A donor off centre in a square quantum well in a magnetic field

An electron between hard walls at z = 0 and 0.75 has H = ½(p + A)² − 1/r, with r measured from z = 9/32 on the axis, and A = 0.25(−y, x), in effective atomic units. In the continuum, enclose E, the lowest level with L_z = 0, measured from (8/9)π² + 0.25.

Bounds are rounded outwards (lower ones down, upper ones up), with the costs Δ rounded down, and θ and the lowest K up. Percentages come from the printed bounds, and the one after “at most” is rounded up.

With ρ the distance in the plane, 1/r ≤ 1/ρ, and dropping the diamagnetic term gives the two-dimensional level n = 1/2, E ≥ −2 − 0.25, the last term being B(L_z − 1)/2.

Subband n is sin(nπz/0.75). The next six subbands, 2, 3, 4, 5, 6 and 7, cost 3, 8, 15, 24, 35 and 48 times (8/9)π² more than the lowest, or at least Δ = 26.3, 70.1, 131, 210, 307 and 421. Hydrogen's ground state and the diamagnetic inequality give ⟨1/r⟩ ≤ √(2⟨K⟩) for the whole kinetic energy K. The ratio of that bound to K's excess over the threshold falls as K grows. So in the higher subbands it is greatest at their lowest K, about 35.4, where it's √70.8/26.3 ≤ θ = 0.32. So 0.68Δ is left after the attraction. Let V(ρ) be the elements of 1/r from the lowest subband, with V₁ the diagonal one. Keeping that subband alone, the planar well of depth V₁ bounds E from above. Completing a square with each higher subband's remaining cost gives the deeper well W = V₁ + ΣV²/(0.68Δ), which bounds it from below. The table shows three of the V. Its W sums five, unrounded, and charges the rest of the variance to the sixth Δ.
ρ | 1/ρ | V₁ | V to 2 | V to 3 | V to 4 | variance of 1/r | W | 0.78/ρ + 0.4 + 0.03125ρ²
0.03 | 33.3 | 11.6 | 5.0 | −3.0 | −4.7 | 75 | 13.5 | 26.4
0.05 | 20.0 | 9.39 | 3.4 | −2.2 | −2.8 | 28 | 10.3 | 16.0
0.07 | 14.3 | 7.98 | 2.5 | −1.6 | −1.8 | 13 | 8.43 | 11.5
0.1 | 10.0 | 6.55 | 1.7 | −1.1 | −1.0 | 5.3 | 6.75 | 8.20
0.2 | 5.00 | 4.12 | 0.60 | −0.44 | −0.19 | 0.59 | 4.15 | 4.30
0.3 | 3.33 | 2.99 | 0.27 | −0.20 | −0.046 | 0.12 | 3.00 | 3.00
0.5 | 2.00 | 1.91 | 0.079 | −0.063 | −0.0033 | 0.010 | 1.91 | 1.97
0.7 | 1.43 | 1.39 | 0.032 | −0.026 | 3.3e-4 | 0.0017 | 1.39 | 1.53
1 | 1.00 | 0.987 | 0.012 | −0.0098 | 5.1e-4 | 2.4e-4 | 0.987 | 1.21
2 | 0.500 | 0.498 | 0.0016 | −0.0013 | 1.1e-4 | 4.2e-6 | 0.498 | 0.915
The last column is proved to exceed W, so E ≥ −0.25 − 0.4 − 0.78²/(2·0.5²) ≥ −1.87. The mean squared separation along z is 0.5625·(19/192 − 0.5/π²) ≈ 0.0272, so far out V₁ ≈ 1/ρ − 0.0136/ρ³.

Fine staircases put V₁'s level between −1.4477 and −1.4421, so E ≤ −1.4421. All the V² add up to the variance of 1/r in the lowest subband, so W's sum can stop after a few terms, with the remainder charged to the next Δ:
terms | next Δ | lower | gap/binding | seconds
0 | 26.3 | −1.5211 | 5.5% | 0.5
1 | 70.1 | −1.4887 | 3.2% | 0.5
2 | 131 | −1.4817 | 2.7% | 0.4
3 | 210 | −1.4800 | 2.6% | 0.4
5 | 421 | −1.4787 | 2.5% | 0.4
So one subband misses at most 2.6% of the binding energy, which is taken at the upper bound. The staircases' own error is 15% of the last gap.

The one-subband state has ⟨ρ⟩ ≈ 0.705 and ⟨V₁⟩ ≈ 2.09, and ⟨V²⟩/Δ is 0.39/26.3 ≈ 0.015 for 2, 0.16/70.1 ≈ 0.0023 for 3, 0.26/131 ≈ 0.0020 for 4, 0.016/210 ≈ 7.6e-5 for 5 and 0.061/307 ≈ 2.0e-4 for 6 (uncertified).

Moving the donor (at the centre only odd n couple):
its z | θ | lower | upper | gap/binding
0.375 | 0.18 | −1.5313 | −1.5111 | 1.3%
9/32 | 0.32 | −1.4787 | −1.4421 | 2.5%
0.1875 | 0.32 | −1.3201 | −1.2826 | 2.9%
0.09375 | 0.32 | −1.1343 | −1.1164 | 1.6%
0 | 0.32 | −0.99357 | −0.98628 | 0.74%
−0.1875 | 0.32 | −0.81837 | −0.81544 | 0.36%